Bounds on the magnetization curve of the mixed-spin (1, 1/2) Heisenberg antiferromagnet on the triangle-decorated fluorite net, J = (1, 1, 1)

Spins 1 (A sites) and 1/2 (B and C sites) sit on the infinite fluorite net with an extra site joined to both ends of every bond. Its 3D cell has eleven sites (A, B1, B2, C1 to C8), and B1(1,0,0) is B1 shifted by (1,0,0) cells. Each cell's 24 bonds form three symmetry classes:
class 1, J₁ = 1: A–B1, A–B1(1,0,0), A–B1(0,1,0), A–B1(0,0,−1), A–B2, A–B2(−1,0,0), A–B2(0,−1,0), A–B2(0,0,1) (original bonds, making a connected net)
class 2, J₂ = 1: A–C1, A–C2, A–C3(0,0,−1), A–C4, A–C5, A–C6, A–C7, A–C8 (making eight-arm stars)
class 3, J₃ = 1: B1–C2(−1,0,0), B1–C3, B1–C5(0,−1,0), B1–C8, B2–C1(1,0,0), B2–C4(0,1,0), B2–C6, B2–C7(0,0,−1) (making four-arm stars)
H = Σ J Sᵢ·Sⱼ − h Σ Sᶻᵢ counts each bond once, with ħ = 1. Bound the ground-state energy per site e at every h ≥ 0, and the field h* at which all spins become polarized.

Decimal bounds and ranges are rounded outwards (lower ends down, upper ends up). Gaps and the trial energy's size come from the rounded bounds.

Let c₁, c₂, c₃ be the mean of ⟨S·S⟩ over each class, and m that of ⟨Sᶻ⟩, which by site letter is m = (1/11)m(A) + (2/11)m(B) + (8/11)m(C). Then e = (8/11)c₁ + (8/11)c₂ + (8/11)c₃ − hm. A piece with total spin T has Tᶻ ≤ T, so any rising line under its levels, plotted against T, is an operator inequality in Tᶻ. Averaged over the piece's symmetry copies, it holds for these means in any state. S₁, S₂, … are a piece's spins as listed, and a sum of spins shares its letter with its quantum number.

The bond B1–A has levels −1, 1/2 at T = 1/2, 3/2, so c₁ ≥ max[−1, (3/2)m(A) + (3/2)m(B) − 7/4].
The bond C1–A likewise gives c₂ ≥ max[−1, (3/2)m(A) + (3/2)m(C) − 7/4].
The bond B1–C2(−1,0,0) has levels −3/4, 1/4 at T = 0, 1, so c₃ ≥ max[−3/4, m(B) + m(C) − 3/4].
(a) On the triangle {B1, C8, A}, T = S₁+S₂+S₃ gives S₁·S₂ + S₁·S₃ + S₂·S₃ = (1/2)T(T+1) − 7/4. Its lowest level for each T is −7/4, −3/4, 5/4 at T = 0, 1, 2, and Tᶻ averages to m(A) + m(B) + m(C). So
  c₁ + c₂ + c₃ ≥ max[−7/4, m(A) + m(B) + m(C) − 7/4, 2m(A) + 2m(B) + 2m(C) − 11/4].
(b) On the eight-arm star {A, C1, C2, C4, C5, C6, C7, C8, C3(0,0,−1)}, K = S₂+…+S₉ and T = S₁+K give S₁·K = (1/2)T(T+1) − (1/2)K(K+1) − 1. Its lowest level for each T is −2, −3, −4, −5, −1, 4 at T = 0, 1, 2, 3, 4, 5, and Tᶻ averages to m(A) + 8m(C). So
  8c₂ ≥ max[−5, 4m(A) + 32m(C) − 17, 5m(A) + 40m(C) − 21].
(c) On the four-arm star {B1, A, A(−1,0,0), A(0,−1,0), A(0,0,1)}, K = S₂+S₃+S₄+S₅ and T = S₁+K give S₁·K = (1/2)T(T+1) − (1/2)K(K+1) − 3/8. Its lowest level for each T is −1, −3/2, −2, −5/2, 2 at T = 1/2, 3/2, 5/2, 7/2, 9/2, and Tᶻ averages to 4m(A) + m(B). So
  4c₁ ≥ max[−5/2, 18m(A) + (9/2)m(B) − 73/4].
(d) On the triangle {A, B1, C8}, K = S₂+S₃ and T = S₁+K give S₁·K + 2S₂·S₃ = (1/2)T(T+1) + (1/2)K(K+1) − 5/2. Its lowest level for each T is −3/2, −3/2, 3/2 at T = 0, 1, 2, and Tᶻ averages to m(A) + m(B) + m(C). So
  c₁ + c₂ + 2c₃ ≥ max[−3/2, 3m(A) + 3m(B) + 3m(C) − 9/2].

Minimizing e under these, with c₁ ≤ 1/2, c₂ ≤ 1/2, c₃ ≤ 1/4, |m(A)| ≤ 1, |m(B)| ≤ 1/2 and |m(C)| ≤ 1/2, gives a broken line:
h | optimal c₁, c₂, c₃ | optimal m(A), m(B), m(C) | e ≥
0 to 4 | −5/8, −5/8, −1/8 | −1/4, 7/32, 13/32 | −1 − (5/16)h
4 to 9/2 | −5/8, −5/8, 5/32 | −1/4, 1/2, 13/32 | −35/44 − (4/11)h
9/2 to 24/5 | −5/8, −23/72, 7/36 | 1/18, 1/2, 4/9 | −6/11 − (83/198)h
24/5 to 86/15 | −5/8, −1/8, 7/30 | 2/15, 1/2, 29/60 | −62/165 − (5/11)h
86/15 to 16 | −5/8, −1/88, 1/4 | 2/11, 1/2, 1/2 | −34/121 − (57/121)h
above 16 | 1/2, 1/2, 1/4 | 1, 1/2, 1/2 | 10/11 − (6/11)h
As e is concave in h, and its slope is at least −6/11, only the corners need proof, each by a positive combination of the inequalities. For example:
  h = 0: e = (4/11)c₂ + (4/11)c₁ + (4/11)(c₁ + c₂ + 2c₃) ≥ −5/22 − 5/22 − 6/11 = −1
  h = 24/5: e = (16/165)(−m(B)) + (112/165)(c₃ − m(B) − m(C)) + (8/165)(c₁ + c₂ + c₃ − 2m(A) − 2m(B) − 2m(C)) + (56/165)(2c₂ − m(A) − 8m(C)) + (112/165)c₁ ≥ −8/165 − 28/55 − 2/15 − 238/165 − 14/33 = −422/165
  h = 16: e = (16/11)(−m(B)) + (112/11)(−m(C)) + (8/11)(c₁ + c₂ + c₃ − 2m(A) − 2m(B) − 2m(C)) ≥ −8/11 − 56/11 − 2 = −86/11

Trial states give upper bounds. In the cone state the spins have azimuth 0° at A, 180° at B1, 180° at B2, 180° at C1, 180° at C2, 180° at C3, 180° at C4, 180° at C5, 180° at C6, 180° at C7, 180° at C8 in every cell, and one polar angle θ. So e ≤ −(6/11) sin²θ + (10/11) cos²θ − (6/11)h cos θ, which is least at cos θ = (3/16)h, up to 1.
State 1 has A down and the rest up: c₁ = −1/2, c₂ = −1/2, c₃ = 1/4 and m = 4/11, so e ≤ −6/11 − (4/11)h.
State 2 has all spins up: c₁ = 1/2, c₂ = 1/2, c₃ = 1/4 and m = 6/11, so e ≤ 10/11 − (6/11)h.

The pieces are added one at a time below. Gaps are relative to 0.545, the size of the trial energy at h = 0. The last column is what the inequalities allow once e is at most the trial energy, before that is rounded.
h | e ≥ from bonds | with (a) | with (b) | with (c) | with (d) | e ≤ | gap | m over its saturated value
0 | −2.000 | −1.273 | −1.273 | −1.273 | −1.000 | −0.545 (state 1) | 83% | ≤ 0.77
2.5 | −2.682 | −2.182 | −2.033 | −1.884 | −1.782 | −1.454 (state 1) | 60% | 0.33 to 0.87
5 | −3.546 | −3.091 | −2.887 | −2.649 | −2.649 | −2.363 (state 1) | 52% | 0.50 to 0.91
7.5 | −4.682 | −4.000 | −3.966 | −3.815 | −3.815 | −3.272 (state 1) | 99.6% | 0.55 to 0.99
10 | −5.819 | −5.091 | −5.091 | −4.992 | −4.992 | −4.545 (state 2) | 82% | 0.70 to 1.00
12.5 | −6.955 | −6.228 | −6.228 | −6.170 | −6.170 | −5.909 (state 2) | 48% | 0.79 to 1.00
15 | −8.091 | −7.364 | −7.364 | −7.348 | −7.348 | −7.272 (state 2) | 14% | 0.84 to 1.00

Above h = 16 the lower bound equals the polarized state's energy, so h* ≤ 16. The cone is lower than that state up to h = 16/3. Small tilts εu, with u = 9, −7, −7, −1, −1, −1, −1, −1, −1, −1, −1 on A, B1, B2, C1, C2, C3, C4, C5, C6, C7, C8, do better. As Σ(uᵢ − uⱼ)² is 2048, 800 and 288 by class, they change a cell's energy by ε²/2 times hΣSᵢuᵢ² − ΣJSᵢSⱼ(uᵢ − uⱼ)² = 134h − 1496, which is negative for h < 748/67. So 11.164 ≤ h* ≤ 16.000.